Lehmann's bounds on two ¹Ag levels of Li₂H₂⁶⁺ (R × 5R/4 rectangle, R = 1.25 bohr)

Two electrons move in the continuum around fixed nuclei: Li(1), H(1), Li(2) and H(2) go round a rectangle, whose side Li(1)–H(1) is R and whose side H(1)–Li(2) is 5R/4, where R = 1.25. In atomic units Ĥ = h₁ + h₂ + 1/r₁₂, with h = −∇²/2 − 3/r_Li(1) − 1/r_H(1) − 3/r_Li(2) − 1/r_H(2). Energies omit the nuclear repulsion, 2·3/1.25 + 2·3/1.5625 + 1/2.001 + 9/2.001 ≈ 13.638. The point group is C2h, with Li(1) at (1.00, 0, 0), H(1) at (0.22, 0.98, 0), Li(2) at (−1.00, 0, 0) and H(2) at (−0.22, −0.98, 0). In the sector ¹Ag (totally symmetric), the levels are E₀ ≤ E₁ ≤ …, with each multiplet counted once. Enclose the lowest few together.

Energy bounds are rounded outwards (lower ones and ρ down, upper ones up), and certified gaps are rounded up. The height above E₀ and its percentage come from the printed bounds.

The states of h below −1.58 are counted by the eigenvalues above 1 of its Birman–Schwinger kernel. Expanding that in 2024 Sturmians, with a bound on the rest, shows that eigenvalue number 28 is at most 0.981, so there are only 27: 9×ag + 9×bu + 5×au + 4×bg. Gaussian orbitals |i⟩ approximate those, and 3×bu + au + 3×ag + bg more allow for correlation. Bounds on their residuals prove h ≥ Σ eᵢ|i⟩⟨i| − 1.58(1 − P), where P projects on all 35. These are the main ones used below, with their radius about the centre of charge, their mean inverse distance from each kind of centre (which shows where they sit) and their e:

orbital | √⟨r²⟩ | ⟨1/r_Li(1)⟩ | ⟨1/r_H(1)⟩ | e
1ag | 1.06 | 1.66 | 0.78 | −7.638
1bu | 1.12 | 1.80 | 0.73 | −7.368
2ag | 1.15 | 1.05 | 0.99 | −4.634
2bu | 1.29 | 0.75 | 1.08 | −4.564
3ag | 1.7 | 0.71 | 0.73 | −3.420
4ag | 1.8 | 0.68 | 0.60 | −3.276
5ag | 1.9 | 0.57 | 0.66 | −2.782

Without repulsion a configuration has its bare energy, the sum of its e. A state with an electron outside P is only known to lie above −7.638 − 1.58 = −9.218, a ceiling on every bound from these orbitals. Bazley's projection restores part of the repulsion: by Cauchy–Schwarz, 1/r₁₂ is at least the operator that is (Q r₁₂ Q)⁻¹ on a set Q of configurations and 0 elsewhere, so that replacement lowers every level.

Alone in Q, a configuration is lifted by 1/⟨r₁₂⟩, which is less than its true ⟨1/r₁₂⟩, while the others stay at their bare energies. The lowest few are:

sector | configuration | bare | ⟨r₁₂⟩ | bare + 1/⟨r₁₂⟩ | ⟨1/r₁₂⟩
¹Ag | (1ag)² | −7.638 − 7.638 = −15.276 | 1.326 | −14.52 | 1.16
¹Ag | (1bu)² | −7.368 − 7.368 = −14.736 | 1.374 | −14.01 | 1.24
¹Ag | 1ag 2ag | −7.638 − 4.634 = −12.272 | 1.396 | −11.56 | 1.04
¹Ag | 1bu 2bu | −7.368 − 4.564 = −11.932 | 1.598 | −11.31 | 0.768
¹Ag | 1ag 3ag | −7.638 − 3.420 = −11.058 | 1.831 | −10.51 | 0.751
¹Ag | 1ag 4ag | −7.638 − 3.276 = −10.914 | 1.940 | −10.40 | 0.700
¹Ag | 1ag 5ag | −7.638 − 2.782 = −10.420 | 2.024 | −9.93 | 0.588

That projection supplies a ρ ≤ Eₙ. Take the lowest n Ritz functions ψ of K correlated Gaussians, with upper bounds λ and residuals r = (Ĥ − λ)ψ. If their matrix of (Ĥ − x)(Ĥ − ρ) has k negative eigenvalues, then at least k levels lie between x and ρ, so Eₙ₋ₖ > x. That is Lehmann's bound. Even with half its kinetic energy, h is certified to stay above −14. So with T the electrons' kinetic energy and any s > 0, Ĥ + c ≥ (T + s)/2 for c = 28 + s/2. Dividing the product by Ĥ + c gives a weighted bound, in which (ρ + c)μ takes the place of ‖r‖² when x is near λ, for a certified μ ≥ 2⟨r|(T + s)⁻¹|r⟩. For comparison, "one by one" estimates the gap from applying that to single functions from the top down, each taking as its ρ the better of the result for the level above and Bazley's bound on it.

¹Ag has 12·13/2 (ag⊗ag) + 12·13/2 (bu⊗bu) + 6·7/2 (au⊗au) + 5·6/2 (bg⊗bg) = 192 configurations. With Q made from the lowest orbitals:

orbitals | size of Q | E₀ ≥ | E₁ ≥ | E₂ ≥
1 | 1 | −14.736 | −14.522 | −12.272
2 | 2 | −14.566 | −13.591 | −12.272
3 | 4 | −14.563 | −13.541 | −11.932
4 | 6 | −14.562 | −13.538 | −11.478
6 | 10 | −14.555 | −13.534 | −11.471
9 | 18 | −14.550 | −13.509 | −11.469
13 | 34 | −14.549 | −13.503 | −11.443
27 | 115 | −14.546 | −13.485 | −11.427
31 | 152 | −14.542 | −13.463 | −11.396
35 | 192 | −14.537 | −13.397 | −11.384

Take n = 2, ρ = −11.384, s = 5 and c = 30.5. In brackets is each Ritz value's gap to its weighted lower bound, with both rounded outwards:

K | λ₀ | λ₁ | seconds
8 | −14.452 (0.789) | −13.188 (1.212) | 0.6
16 | −14.505 (0.156) | −13.235 (0.312) | 1.2
32 | −14.515 (0.035) | −13.248 (0.073) | 2.7
64 | −14.5175 (0.0046) | −13.250 (0.012) | 7.5
128 | −14.51785 (0.00058) | −13.2512 (0.0015) | 27
256 | −14.517886 (0.000067) | −13.25133 (0.00020) | 100

At K = 256, the certified gaps compare with the estimates from the matrix's diagonal alone:

level | ‖r‖²/(ρ − λ) | unweighted gap | μ(ρ + c)/(ρ − λ) | weighted gap | one by one
E₀ | 0.522/3.133886 ≈ 0.17 | 0.17 | 1.09×10⁻⁵·19.116/3.133886 ≈ 6.6×10⁻⁵ | 0.000067 | 0.00015
E₁ | 0.583/1.86733 ≈ 0.31 | 0.32 | 1.84×10⁻⁵·19.116/1.86733 ≈ 0.00019 | 0.00020 | 0.00019

level | leading configurations (uncertified) | best enclosure | height above E₀
E₀ | (1ag)² 71%, (1bu)² 27% | [−14.517953, −14.517886] | —
E₁ | (1bu)² 68%, (1ag)² 26% | [−13.25153, −13.25133] | [1.266356, 1.266623] (±0.011%)